Freezing one spin at a time: a lower bound for a seven-site cluster with 12 bonds in the Hubbard model

The seven sites have one orbital each, and the 12 bonds are 1–2–3–4–5, 6–7, 1–5, 1–6, 1–7, 2–5, 2–7, 3–5 and 4–6. The Hamiltonian is H = −t Σ hᵢⱼ + U Σ nᵢ↑nᵢ↓, where hᵢⱼ = Σσ (c†ᵢσ cⱼσ + h.c.) hops along a bond. Here t = 1 and U = 8, so energies are in units of t.

We bound E₀, the lowest energy of this finite lattice model with eight electrons, from below using only 7×7 matrices.

Bounds are rounded outwards (lower ones down, upper ones up, after a tiny safety margin that can shift even round values), unless marked “about”. Gaps and percentages come from the printed numbers.

The one-electron levels are −3.503, −1.414, −0.702, 0.468, 1.414, 1.737 and 2, so eight free electrons close a shell below a gap of 0.946. Minimizing the one-body part and the interaction separately gives about −2.30. From above, the best determinant found, which breaks spin symmetry with |n↑ − n↓| up to 0.90, gives 4.093 and a Lanczos vector of spin 0 over 1225 determinants gives E₀ ≤ 2.782, a correlation energy of 1.311.

Every multiplet has a state with four electrons of each spin. Write H = H↑ + H↓, where H↑ has the up spins' one-body terms and half of the interaction. The down electrons don't move in H↑ (a Falicov–Kimball model), so its minimum is found by freezing them on four sites, raising those by 4, and filling the lowest four levels. H↓ has the same minimum. There are 35 patterns, in 19 symmetry classes, and all were bounded in interval arithmetic in <0.01 s. These are the lowest eight and the highest two. A bond is cut if just one of its ends holds a frozen electron.

frozen on | equivalent patterns | bonds cut | moving electrons there | energy ≥
{2, 3, 4, 5} | 2 | 4 | 1.14 | 0.8177
{1, 2, 3, 5} | 2 | 5 | 1.12 | 0.8500
{2, 3, 5, 6} | 2 | 8 | 1.20 | 0.9284
{3, 4, 5, 7} | 2 | 7 | 1.18 | 1.0217
{1, 2, 4, 5} | 2 | 7 | 1.17 | 1.0905
{3, 4, 5, 6} | 2 | 5 | 1.17 | 1.1050
{1, 2, 3, 7} | 2 | 6 | 1.15 | 1.1776
{1, 3, 4, 5} | 2 | 6 | 1.12 | 1.1920
{1, 3, 5, 7} | 1 | 8 | 1.22 | 1.6153
{1, 2, 3, 6} | 2 | 8 | 1.33 | 1.6434

With {2, 3, 4, 5} frozen, the filled levels are −2.422, 0.540, 0.813 and 1.886, and the next is 4.402. No pattern cuts fewer than its four bonds. Before rounding, the filled levels add up to the table's first energy, so E₀ ≥ 2×0.8177 = 1.6354. That closes 77% of the distance from −2.30 to the upper bound and leaves 87% of the correlation energy.

Nothing yet makes the frozen and the moving electrons share one density, as the two spins do at Sᶻ = 0 in any multiplet. Adding Σ wᵢ(nᵢ↑ − nᵢ↓) to H↑ and subtracting it from H↓ leaves H unchanged, and keeps the halves mirror images. A moving electron now pays wᵢ and a frozen one −wᵢ. The table gives mean densities per spin and site for the pattern above, each rounded on its own, and tuned values of w, with w₁ = 0.

equivalent sites | frozen | moving | trial state | w
1, 5 | 1/2 | 0.63 | 0.58 | 0
2 | 1 | 0.21 | 0.58 | −0.18
3, 7 | 1/2 | 0.66 | 0.57 | −0.06
4, 6 | 1/2 | 0.61 | 0.56 | −0.01

lowest patterns now | bonds cut | filled levels' sum ≥ | Σw over the pattern | energy ≥
{3, 4, 5, 6} | 5 | 0.8573 | −0.08 | 0.9373
{2, 3, 4, 5} | 4 | 0.6875 | −0.25 | 0.9375
{1, 2, 3, 5} | 5 | 0.6976 | −0.24 | 0.9376
{3, 4, 5, 7} | 7 | 0.8126 | −0.13 | 0.9426
{1, 3, 4, 5} | 6 | 0.9305 | −0.07 | 1.0005
{1, 4, 5, 6} | 6 | 0.9875 | −0.02 | 1.0075

So E₀ ≥ 2×0.9373 = 1.8746, and the gap shrinks by 21%, to 69% of the correlation energy. For other U and electron numbers N the same steps give:

U | N | a lowest pattern at w = 0 | bonds cut | E₀ ≥ | with tuned w | E₀ ≤ (determinant)
−4 | 8 | {2, 3, 5, 6} | 8 | −21.599 | −21.538 | −20.006
0.5 | 8 | {2, 3, 5, 6} | 8 | −9.217 | −9.200 | −9.156
2 | 8 | {2, 3, 5, 6} | 8 | −6.417 | −6.301 | −5.724
4 | 8 | {2, 3, 5, 6} | 8 | −3.330 | −3.165 | −1.687
16 | 8 | {1, 2, 3, 5} | 5 | 10.226 | 10.525 | 12.491
8 | 2 | {4} | 3 | −6.647 | −6.399 | −5.808
8 | 4 | {4, 6} | 4 | −8.197 | −7.824 | −6.293
8 | 6 | {2, 3, 7} | 6 | −6.508 | −6.217 | −4.023
8 | 10 | {1, 2, 3, 4, 6} | 7 | 17.309 | 17.444 | 18.381
8 | 12 | {1, 2, 3, 4, 5, 6} | 3 | 35.999 | 36.249 | 36.264